Adsorbed layer on the honeycomb lattice, with a hard core, V₇ and V₈

The infinite honeycomb lattice consists of the integer points (x, y) with x − y not divisible by 3, with metric R² = x² + xy + y². Each site has an occupation n = 0 or 1, and H = Σ V nᵢnⱼ, counting each pair once, with couplings labelled by symmetry class. No two particles may form a pair of class 1, 2, 3, 4, 5 or 6. The particles model adatoms on the threefold hollows of a close-packed layer, ignoring any lower symmetry of the substrate.

class | R² | example | pairs per site
1 | 1 | (1,0) to (0,1) | 3/2
2 | 3 | (2,0) to (0,1) | 3
3 | 4 | (−1,0) to (1,0) | 3/2
4 | 7 | (−2,0) to (0,1) | 3
5 | 9 | (−2,0) to (1,0) | 3
6 | 12 | (−2,0) to (0,2) | 3
7 | 13 | (4,0) to (0,1) | 3
8 | 16 | (−2,0) to (2,0) | 3/2

Bound the least energy per site E₀ at each coverage θ from 0 to close packing, for (V₇, V₈) = (−2, 1), (12, 7), (5, 1), (3, −1) and (1, −1).

With spatial averages θ = ⟨n⟩ and P = ⟨nᵢnⱼ⟩, the energy per site is E = 3V₇P₇ + (3/2)V₈P₈. An inequality that holds in every state of a small cluster can be averaged over all the cluster's symmetry images. That makes it a linear constraint on these moments in any configuration, periodic or not. Below, a, b, c, … are the values on a cluster's sites, in order, and brackets give the classes of their pairs. Coexisting domains of two structures attain the chord between their points (θ, E). Kanamori's method proves a chord to be E₀ by writing E minus the chord as a sum of nonnegative terms.

For (−2, 1), E = −6P₇ + (3/2)P₈. A search of periodic cells suggests these structures, with moments (θ, P₇, P₈):
I: the empty lattice; (0, 0, 0); E = 0
II: particles only where 2x + 7y ≡ 1, 14 mod 36 (24-site cell); (1/12, 1/24, 0); E = −1/4
III: particles only where 4x − y ≡ 1, 17 mod 33 (22-site cell); (1/11, 1/33, 1/33); E = −3/22

On the 10-site cluster a (0,−1), b (4,−1), c (−1,0), d (4,0), e (−1,1), f (3,1), g (0,2), k (1,2), l (−1,3), m (1,3), add these lines, whose means follow the arrows:
  a + b → 2θ
  −(ak + al + bg + bm) → −4P₇
  −2ab → −2P₈
  cm + dl − (af + be) → 0, in a further class 9, with R² = 19
  am + bl − (ad + bc) → 0, in a further class 10, with R² = 21
Over 32 allowed states the least sum is 0, so L₁ = θ − 2P₇ − P₈ ≥ 0.
Chord I–II is exact, as E + 3θ = 3L₁ + (9/2)P₈ ≥ 0.
On the 12-site cluster a (0,−2), b (2,−2), c (0,−1), d (1,−1), e (−2,0), f (−1,0), g (1,0), k (2,0), l (−1,1), m (0,1), o (−2,2), p (0,2) [63 pairs excluded; ap, bo, ek in class 8], the integer N = a+b+c+d+e+f+g+k+l+m+o+p has ⟨N⟩ = 12θ and ⟨N²⟩ = 12θ + 6P₈, so (N−1)(N−2) ≥ 0 gives L₂ = 1 − 12θ + 3P₈ ≥ 0.
Chord II–III is exact, as E − (15θ − 3/2) = 3L₁ + (3/2)L₂ ≥ 0.
On a (2,−2), b (3,−2), c (0,−1), d (1,−1), e (3,−1), f (−1,0), g (1,0), k (2,0), l (−1,1), m (0,1), o (2,1), p (0,2), r (1,2) [72 pairs excluded; ar, bl, bp, cr, ef, fo in 7], N = a+b+c+d+e+f+g+k+l+m+o+p+r has ⟨N⟩ = 13θ and ⟨N²⟩ = 13θ + 12P₇, so (N−1)(N−2) ≥ 0 gives L₃ = 1 − 13θ + 6P₇ ≥ 0.
Also 1/11 − θ = (3/22)L₁ + (1/22)L₂ + (1/22)L₃, so III is close-packed.

So at chemical potential μ the ground state has θ = 1/12 for −3 < μ < 15. A linear program at fixed θ also bounds E₀, starting from the range that the one-site moment leaves each term alone (Fréchet's inequalities). The table gives its bound at the θ of II and III as larger clusters are admitted, and the worst gap there, relative to |E| = 1/4 of II.

θ | 1/12 | 1/11 | gap
each term alone (Fréchet) | −1/2 | −6/11 | 164%
plus L on ≤ 10 sites | −1/4 | −3/11 | 55%
plus L on ≤ 12 sites | −1/4 | −3/22 | 0
plus L on ≤ 13 sites | −1/4 | −3/22 | 0

For (12, 7), E = 36P₇ + (21/2)P₈. The candidates are:
I: θ = 0, E = 0
IV: particles only where 4x − y ≡ 2 mod 21 (14-site √7×√7 cell); (1/14, 0, 0); E = 0
III: θ = 1/11, E = 31/22

Chord I–IV is exact, as E = 36P₇ + (21/2)P₈ ≥ 0.
On a (0,−2), b (2,−2), c (3,−2), d (0,−1), e (1,−1), f (3,−1), g (−2,0), k (−1,0), l (1,0), m (2,0), o (−1,1), p (0,1), r (2,1), s (−2,2), t (0,2), u (1,2), add:
  g − (a + b + c + d + e + f + k + l + m + o + p + r + s + t + u) → −14θ
  af + bu + co + ct + du + fk + kr + rs → 8P₇
  at + bs − gm → P₈
  ar + fs − (cg + gu) → 0, in class 9
  au + cs − (fg + gr) → 0, in class 10
Over 36 allowed states the least sum is −1, so L₄ = 1 − 14θ + 8P₇ + P₈ ≥ 0.
Chord IV–III is not proved: E − ((217/3)θ − 95/18) = (7/9)L₂ + (9/2)L₄ + (11/3)P₈ ≥ 0 falls 1/9 short, at moments (1/12, 1/48, 0) for which no structure was found.
At θ = 1/11 the linear program's bound, with Fréchet's inequalities always kept, drops from 31/22 to 27/22 without L₂. No other single L matters there.

For (5, 1), E = 15P₇ + (3/2)P₈. The candidates are:
I: θ = 0, E = 0
IV: θ = 1/14, E = 0
V: particles only at (4,−3), (0,1), (5,1), (0,5), with periods (9,0), (0,9) (54-site 3√3×3√3 cell); (2/27, 0, 1/27); E = 1/18
VI: particles only where 4x − y ≡ 1, 17 mod 36 (24-site cell); (1/12, 1/72, 1/18); E = 7/24
III: θ = 1/11, E = 1/2

Chord I–IV is exact, as E = 15P₇ + (3/2)P₈ ≥ 0.
Chord IV–V is exact, as E − (21θ − 3/2) = (3/2)L₄ + 3P₇ ≥ 0.
On a (2,−2), b (3,−2), c (0,−1), d (1,−1), e (3,−1), f (4,−1), g (−1,0), k (1,0), l (2,0), m (4,0), o (−1,1), p (0,1), r (2,1), s (3,1), t (−2,2), u (0,2), v (1,2), w (3,2), β (−1,3), γ (1,3), add:
  −(c + f) − 2(a + b + d + e + g + k + l + m + p + r + u + v) → −26θ
  2(as + av + bo + bu + dm + eg + gr + mp) + cv + cβ + fu + fγ → 20P₇
  −2os → −2P₈
  2(aw + bt) + cm + fg − (cγ + fβ) − 2(ow + st) → 0, in class 10
  2gm − 2tw → 0, in a further class 11, with R² = 25
Over 83 allowed states the least sum is −2, so L₅ = 1 − 13θ + 10P₇ − P₈ ≥ 0.
Chord V–VI is exact, as E − ((51/2)θ − 11/6) = (5/3)L₄ + (1/6)L₅ ≥ 0.
Chord VI–III is exact, as E − ((55/2)θ − 2) = (1/2)L₁ + 2L₄ ≥ 0.
So θ = 1/14 for 0 < μ < 21, θ = 2/27 for 21 < μ < 51/2 and θ = 1/12 for 51/2 < μ < 55/2.

For (3, −1), E = 9P₇ − (3/2)P₈. The candidates are:
I: θ = 0, E = 0
VII: particles only at (0,1), (0,5), with periods (4,4), (−4,8) (32-site 4×4 cell); (1/16, 0, 1/16); E = −3/32
V: θ = 2/27, E = −1/18
VI: θ = 1/12, E = 1/24
III: θ = 1/11, E = 5/22

Chord I–VII is exact, as E + (3/2)θ = (3/2)L₁ + 12P₇ ≥ 0.
On a (2,−2), b (3,−2), c (0,−1), d (1,−1), e (3,−1), f (4,−1), g (−1,0), k (1,0), l (2,0), m (4,0), o (−1,1), p (0,1), r (2,1), s (3,1), t (−2,2), u (0,2), v (1,2), w (3,2), β (−1,3), γ (1,3), ζ (2,3), η (0,4), add:
  −2(e + g + k + l + o + p + r + u + v + β + γ + ζ) → −24θ
  2(as + bo + cβ + dm + eg + eζ + fγ + gr + kζ + oη + tγ + wβ) → 24P₇
  2eβ − 2(at + bw + cf + mη) → −6P₈
  2(gγ + oζ) − 2(cs + dw) → 0, in class 9
  2(gη + tζ) − 2(dη + st) → 0, in class 10
  2gζ − (bη + ft) → 0, in a further class 12, with R² = 27
Over 118 allowed states the least sum is −2, so L₆ = 1 − 12θ + 12P₇ − 3P₈ ≥ 0.
Chord VII–V is not proved: E − ((33/10)θ − 8/25) = (27/50)L₁ + (8/25)L₆ + (156/25)P₇ ≥ 0 falls 1/50 short, at moments (1/15, 0, 1/15) for which no structure was found.
Chord V–VI is exact, as E − ((21/2)θ − 5/6) = (1/4)L₄ + (7/12)L₆ ≥ 0.
Chord VI–III is exact, as E − ((49/2)θ − 2) = (3/2)L₁ + 2L₃ ≥ 0.
So θ = 1/12 for 21/2 < μ < 49/2. This leaves out the structures next to an unproved chord. At θ = 1/11 the linear program's bound drops from 5/22 to 3/22 without L₁. No other single L matters there.

For (1, −1), E = 3P₇ − (3/2)P₈. The candidates are:
I: θ = 0, E = 0
VII: θ = 1/16, E = −3/32
VI: θ = 1/12, E = −1/24
III: θ = 1/11, E = 1/22

Chord I–VII is exact, as E + (3/2)θ = (3/2)L₁ + 6P₇ ≥ 0.
Chord VII–VI is not proved: E − ((5/2)θ − 4/15) = (7/10)L₁ + (4/15)L₆ + (6/5)P₇ ≥ 0 falls 1/60 short, at moments (1/15, 0, 1/15) for which no structure was found.
Chord VI–III is exact, as E − ((23/2)θ − 1) = (3/2)L₁ + L₃ ≥ 0.

The searches whose results were kept took 0.3 s, with candidate clusters and inequalities already listed.